The equation of state of the spinless t–V model on a chain with four-rings and four sites per cell

Spinless fermions move on an infinite one-dimensional lattice with sites A, B, C and D in each cell. Each cell's bonds, with the far end's cell offset in brackets, are of five types:
  α: A–B
  β: A–C, A–D
  γ: A–A(1)
  δ: B–B(1)
  ζ: C–D(1)
Coordination numbers are 5 for A, 3 for B, and 2 for C and D.

  H = Σ_bonds [−t T_ij + V n_i n_j],

with T_ij = c†_i c_j + h.c. and n_i = c†_i c_i. Here t = 1 and V = 1.5. Let e(n) be the ground-state energy per site at n fermions per site. What do bounds on it prove about the chemical potential, the charge gap at n = 1/4 and phase separation?

Bounds are rounded outwards (lower ones down, upper ones up), and the lines' intercepts down. Percentages come from the printed numbers.

Lower bounds come from Anderson's argument. In a symmetry-averaged state equivalent terms have equal means, so one cell of H − μ Σ n_i has the same mean as any cluster operator h with the same total coefficient for each type of term. That mean is at least the lowest level of h over all particle numbers. The equivalent sites are C ~ D. The coefficients are optimized on the sites A0 B0 C0 A1 B1 D1, and then on A0 B0 C0 A1 B1 C1 D1 A2 B2 C2 D2 A3 D3, in 3 s a point. Sites are named by position, so B1 is site B of cell 1. Upper bounds are from matrix-product states of bond dimension up to 56. The gap between the two is given relative to the energy that the upper bound gains over uncorrelated sites, filled at random.

At n = 1/4, with sites numbered from 1 as listed, the coefficients on six sites, at μ = −1.32, round to
  h = −(T_12 + T_45)/2 − 2(T_13 + T_46)/2 − T_14 − T_25 − T_36 + 1.5(n_1 n_2 + n_4 n_5)/2 + 3(n_1 n_3 + n_4 n_6)/2 + 1.5 n_1 n_4 + 1.5 n_2 n_5 + 1.5 n_3 n_6 + 1.32(n_1 + n_4)/2 + 1.32(n_2 + n_5)/2 + 2.64(n_3 + n_6)/2.
With 0, 1, 2, … fermions the lowest levels are about 0.00, −1.251, −1.248, 0.43, 3.77, 7.86, 14.28. The proved minimum gives e ≥ [−1.2510 − 1.32]/4 ≥ −0.643.

The table's other lower bounds, including all those on 13 sites, come from separate certificates that are not shown. Unless stated otherwise, what follows uses the better lower bound in each row. Each certificate holds at every density, as a line of slope μ below e(n).
n | lower bound, 6 sites | lower bound, 13 sites | upper bound | uncorrelated sites | gap | the better bound's line
1/8 | −0.436 | −0.366 | −0.346 | 0.035 | 5.2% | −0.15 − 1.73n
1/4 | −0.643 | −0.529 | −0.488 | 0.141 | 6.5% | −0.317 − 0.851n
3/8 | −0.696 | −0.577 | −0.541 | 0.316 | 4.2% | −0.808 + 0.614n
1/2 | −0.566 | −0.426 | −0.393 | 0.563 | 3.5% | −1.367 + 1.882n
5/8 | −0.222 | −0.091 | −0.048 | 0.879 | 4.6% | −1.966 + 2.999n
3/4 | 0.262 | 0.385 | 0.422 | 1.266 | 4.4% | −3.383 + 5.023n
7/8 | 0.986 | 1.087 | 1.112 | 1.723 | 4.1% | −5.501 + 7.529n
Exactly, e(0) = 0 and e(1) = 2.25.

Since e is convex, its slopes on either side of n lie between those of any chords to a lower and a higher density. The best chords give:
  n = 1/8: μ ≥ (−0.366 − 0)/0.125 ≥ −2.93 and μ ≤ (−0.488 + 0.366)/0.125 ≤ −0.97
  n = 1/4: μ ≥ (−0.529 + 0.346)/0.125 ≥ −1.47 and μ ≤ (−0.541 + 0.529)/0.125 ≤ −0.09
  n = 3/8: μ ≥ (−0.577 + 0.488)/0.125 ≥ −0.72 and μ ≤ (−0.393 + 0.577)/0.125 ≤ 1.48
  n = 1/2: μ ≥ (−0.426 + 0.541)/0.125 ≥ 0.92 and μ ≤ (−0.048 + 0.426)/0.125 ≤ 3.03
  n = 5/8: μ ≥ (−0.091 + 0.393)/0.125 ≥ 2.41 and μ ≤ (0.422 + 0.091)/0.125 ≤ 4.11
  n = 3/4: μ ≥ (0.385 + 0.048)/0.125 ≥ 3.46 and μ ≤ (1.112 − 0.385)/0.125 ≤ 5.82
  n = 7/8: μ ≥ (1.087 − 0.422)/0.125 ≥ 5.32 and μ ≤ (2.25 − 1.087)/0.125 ≤ 9.31
The charge gap at n = 1/4, the jump of the slope, is at most −0.09 + 1.47 = 1.38. Chords cannot show that it is positive.

If two densities coexist, e is linear between them. That rules out these pairs, and any that enclose them:
  0 and 1/4: mixed with weights 1/2 and 1/2, they have energy at least −0.265, but e(1/8) ≤ −0.346;
  1/8 and 3/8: mixed with weights 1/2 and 1/2, they have energy at least −0.472, but e(1/4) ≤ −0.488;
  1/4 and 1/2: mixed with weights 1/2 and 1/2, they have energy at least −0.478, but e(3/8) ≤ −0.541;
  3/8 and 5/8: mixed with weights 1/2 and 1/2, they have energy at least −0.334, but e(1/2) ≤ −0.393;
  1/2 and 3/4: mixed with weights 1/2 and 1/2, they have energy at least −0.021, but e(5/8) ≤ −0.048;
  5/8 and 7/8: mixed with weights 1/2 and 1/2, they have energy at least 0.498, but e(3/4) ≤ 0.422;
  3/4 and 1: mixed with weights 1/2 and 1/2, they have energy at least 1.317, but e(7/8) ≤ 1.112.

At a given μ the density minimizes e − μn. A line a + sn and a trial value Φ of e − μn then require a + (s − μ)n ≤ Φ.
  At μ = 0 the state with n = 3/8 reaches −0.541, so n ≥ (−0.541 + 0.317)/(−0.851) ≥ 0.26 and n ≤ (−0.541 + 0.808)/0.614 ≤ 0.44.
  At μ = 2 the state with n = 1/2 reaches −1.393, so n ≥ (−1.393 + 0.808)/(0.614 − 2) ≥ 0.42 and n ≤ (−1.393 + 1.966)/(2.999 − 2) ≤ 0.58.
  At μ = 4 the state with n = 3/4 reaches −2.578, so n ≥ (−2.578 + 1.966)/(2.999 − 4) ≥ 0.61 and n ≤ (−2.578 + 3.383)/(5.023 − 4) ≤ 0.79.
  At μ = 5.5 the state with n = 3/4 reaches −3.703, so n ≥ (−3.703 + 1.966)/(2.999 − 5.5) ≥ 0.69 and n ≤ (−3.703 + 5.501)/(7.529 − 5.5) ≤ 0.89.